A moment bootstrap for the attractive Hubbard model on a two-dimensional net with four-rings, hexagons and three sites per cell at n = 1

Spin-½ electrons move on an infinite two-dimensional lattice with sites A, B and C in each cell. Each cell's bonds, with the far end's cell offset in brackets, are of two types:
  α: A–B, A–C, A–B(1,0), A–C(1,0)
  β: A–A(1,1)
Coordination numbers are 6 for A, and 2 for B and C.

  H = −Σ_bonds t T_ij + Σ_sites (U/2) q_i²,

with T_ij = Σ_σ (c†_iσ c_jσ + h.c.) and q_i = n_i − 1. Here t = 1 and U = −6. There is n = 1 electron per site, and e is the ground-state energy per site. Which families of operators raise the lower bound on e most?

Bounds on e are rounded outwards (lower ones down, upper ones up). Gaps and percentages come from the rounded bounds.

For any operators O_a, the matrix ⟨O_a† O_b⟩ is positive semidefinite. The expectation values (moments) of a ground state averaged over the symmetries of H, particle–hole included, obey this. So the least energy of all symmetric moments that do, and that have the given density, is a lower bound, which a sum of squares certifies. Sites are named by position, so B10 is site B of cell (1,0). The equations of motion
  [c↑(A11), H] = −[c↑(A00) + c↑(B11) + c↑(C11) + c↑(B21) + c↑(C21) + c↑(A22)] − 6(n↓(A11) − ½) c↑(A11),
  [c↑(B10), H] = −[c↑(A00) + c↑(A10)] − 6(n↓(B10) − ½) c↑(B10)
suggest which O to try.

Positive density matrices on single bonds, kept throughout, give e ≥ −5.1553. At that optimum the amplitudes g = ⟨c†_i↑ c_j↑⟩ around site A have Σg² = 6 × 0.456² ≈ 1.248, above Pauli's limit ⟨n↑⟩(1 − ⟨n↑⟩) = 0.500 × 0.500 ≈ 0.250. Operators are taken from windows: those of radius 0 to 3, counted in bonds, around the sites A00 A11 hold 2, 12, 26 and 48 sites. Taking as O every c_i and c†_i in the largest window gives −4.1919. That optimum has Σg² = 4 × 0.2061² + 2 × 0.1695² ≈ 0.227. The site is empty, spin up, spin down or doubly occupied with probabilities 0.478, 0.022, 0.022 and 0.478, for which Cauchy–Schwarz allows 0.022(√0.478 + √0.478)² ≈ 0.042, so no state has these moments. Adding b_iσ = (2n_i,−σ − 1)c_iσ gives −3.7242. With windows of radius 0, 1, 2 and 3 this bound is −5.1553, −3.8596, −3.7379 and −3.7242.

Upper bounds come from trial states. Uncorrelated sites, filled at random so as to minimize just the on-site terms, have energy −3. A BCS state (on-site pair amplitudes up to 0.45) gives e ≤ −3.5007. Separate strips holding 9/10 of the bonds, in matrix-product states of bond dimension 120, give e ≤ −3.5115. A gap is the distance from a lower bound to −3.5115, relative to the energy −3 + 3.5115 = 0.5115 gained over the uncorrelated sites.

Each round now tries every remaining family and keeps the best. One-site operators fill the window of radius 2, and the others that of radius 1, which has 11 bonds. Here a pair i, j is a bond; a triple i, j, k is any three connected sites; l is two bonds from i; S is the spin. Adjoints and all spin components are included. The 4-site ρ is the density matrix of the sites A00 B00 C00 A11. A ground state also has ⟨[H, O]⟩ = 0, which is tried for number-conserving O of low degree whose equation needs no new moments. Trials above a size limit were skipped. Each entry is the rise of the rounded lower bound, in percent of the distance 0.2127 from −3.7242 to the upper bound, and 0 stands for anything under 0.05.
family | new moments at first | round 1 | round 2 | round 3 | round 4 | round 5 | round 6
{n_i, n_i², S_i, c†_i c_j} | 161 | 0 | 0 | 0 | 0 | 0.3 | 0.1
{c_i c_i, c_i c_j} | 54 | 0 | 0 | 0 | 0 | 0 | 0.2
q_i c_j | 114 | 7.7 | 7.4 | 1.1 | 0.4 | 0.4 | 4.7
S_i c_j | 126 | 12.1 | 12.3 | 3.9 | kept | kept | kept
c†_i c_j c_j | 113 | 5.7 | 2.2 | 0.2 | 0.1 | 0.8 | kept
S_i S_j | 28 | 0 | 0 | 0 | 0 | 0 | 0
S_i b_j | 126 | 12.0 | 13.1 | kept | kept | kept | kept
q_i q_j c_k | 749 | 0 | 0 | not tried | not tried | not tried | not tried
c_i c_j c_k | 228 | 0 | 0 | 0 | 0 | 0 | 0
c_i c_l | 128 | 0 | 0 | 0 | 0 | 0 | 0
S_i c_l | 480 | 23.5 | kept | kept | kept | kept | kept
4-site ρ | 256 | 22.7 | 0.3 | 0.2 | 0.5 | 0.5 | 0.9
⟨[H, O]⟩ = 0 | 0 | 0 | 0 | 0.1 | 1.0 | kept | kept
Once c†_i c_j c_j is in, the gain from q_i c_j grows from 0.4% to 4.7%. Most of what 4-site ρ offered in round 1 is also supplied by S_i c_l. Most of what S_i c_j offered in round 2 is also supplied by S_i b_j.

In the ladder each row adds to those above it. The last columns are some uncertified means at one optimum. Sums and limits use their unrounded values.
added | moments | largest matrix | seconds for this solve alone | lower bound | gap | q_i² on A | q_i² on B and C | T_ij on α | T_ij on β | S_i·S_j on β | Σg² | its Cauchy–Schwarz limit
bonds only | 14 | 4 | <0.1 | −5.1553 | 321% | 0.705 | 0.705 | 1.824 | 1.824 | −0.221 | 1.248 | 0.208
c_i | 48 | 48 | <0.1 | −4.1919 | 133% | 0.956 | 0.956 | 0.824 | 0.678 | −0.027 | 0.227 | 0.042
b_i | 119 | 96 | <0.1 | −3.7242 | 42% | 0.785 | 0.921 | 0.682 | 0.565 | −0.063 | 0.156 | 0.169
S_i c_l | 599 | 156 | 0.8 | −3.6743 | 32% | 0.804 | 0.913 | 0.636 | 0.590 | −0.062 | 0.144 | 0.157
S_i b_j | 815 | 178 | 1 | −3.6465 | 26% | 0.787 | 0.914 | 0.628 | 0.583 | −0.018 | 0.141 | 0.168
S_i c_j | 1021 | 200 | 4 | −3.6381 | 25% | 0.769 | 0.912 | 0.632 | 0.605 | −0.024 | 0.146 | 0.178
⟨[H, O]⟩ = 0 | 1021 | 200 | 2 | −3.6360 | 24% | 0.768 | 0.911 | 0.625 | 0.638 | −0.027 | 0.148 | 0.178
c†_i c_j c_j | 1211 | 222 | 4 | −3.6342 | 24% | 0.758 | 0.910 | 0.628 | 0.652 | −0.029 | 0.152 | 0.183
q_i c_j | 1405 | 244 | 6 | −3.6241 | 22% | 0.761 | 0.911 | 0.623 | 0.633 | −0.027 | 0.147 | 0.182
A spin with six neighbours has Σ_j S_i·S_j ≥ −2. In the row 'c_i', site A holds a spin with probability 0.044, which allows −0.088, yet the sum is −0.188. The later rows respect this to 0.01 at that site.

From the bound −3.6241 after round 6, leaving out c_i costs 0.1236; b_i costs 0.1047; S_i c_l costs 0.0414; c†_i c_j c_j costs 0.0111; q_i c_j costs 0.0101; S_i c_j costs 0.0046; ⟨[H, O]⟩ = 0 costs 0.0042; S_i b_j costs 0.0005.

The gap 0.1126 of the best bound splits among the terms of H by the difference of their uncertified means:
term | coefficient per site | mean in the bound | in the best trial state | part of the gap
q_i² on A | −1 | 0.7607 | 0.7991 | −0.038
q_i² on B and C | −2 | 0.9110 | 0.9061 | 0.010
T_ij on α bonds | −4/3 | 0.6228 | 0.6035 | 0.026
T_ij on β bonds | −1/3 | 0.6331 | 0.2869 | 0.115

Result: −3.6241 ≤ e ≤ −3.5115, a gap of 22%. The best mean-field energy found, −3.5007, is too high by 0.0108 to 0.1234.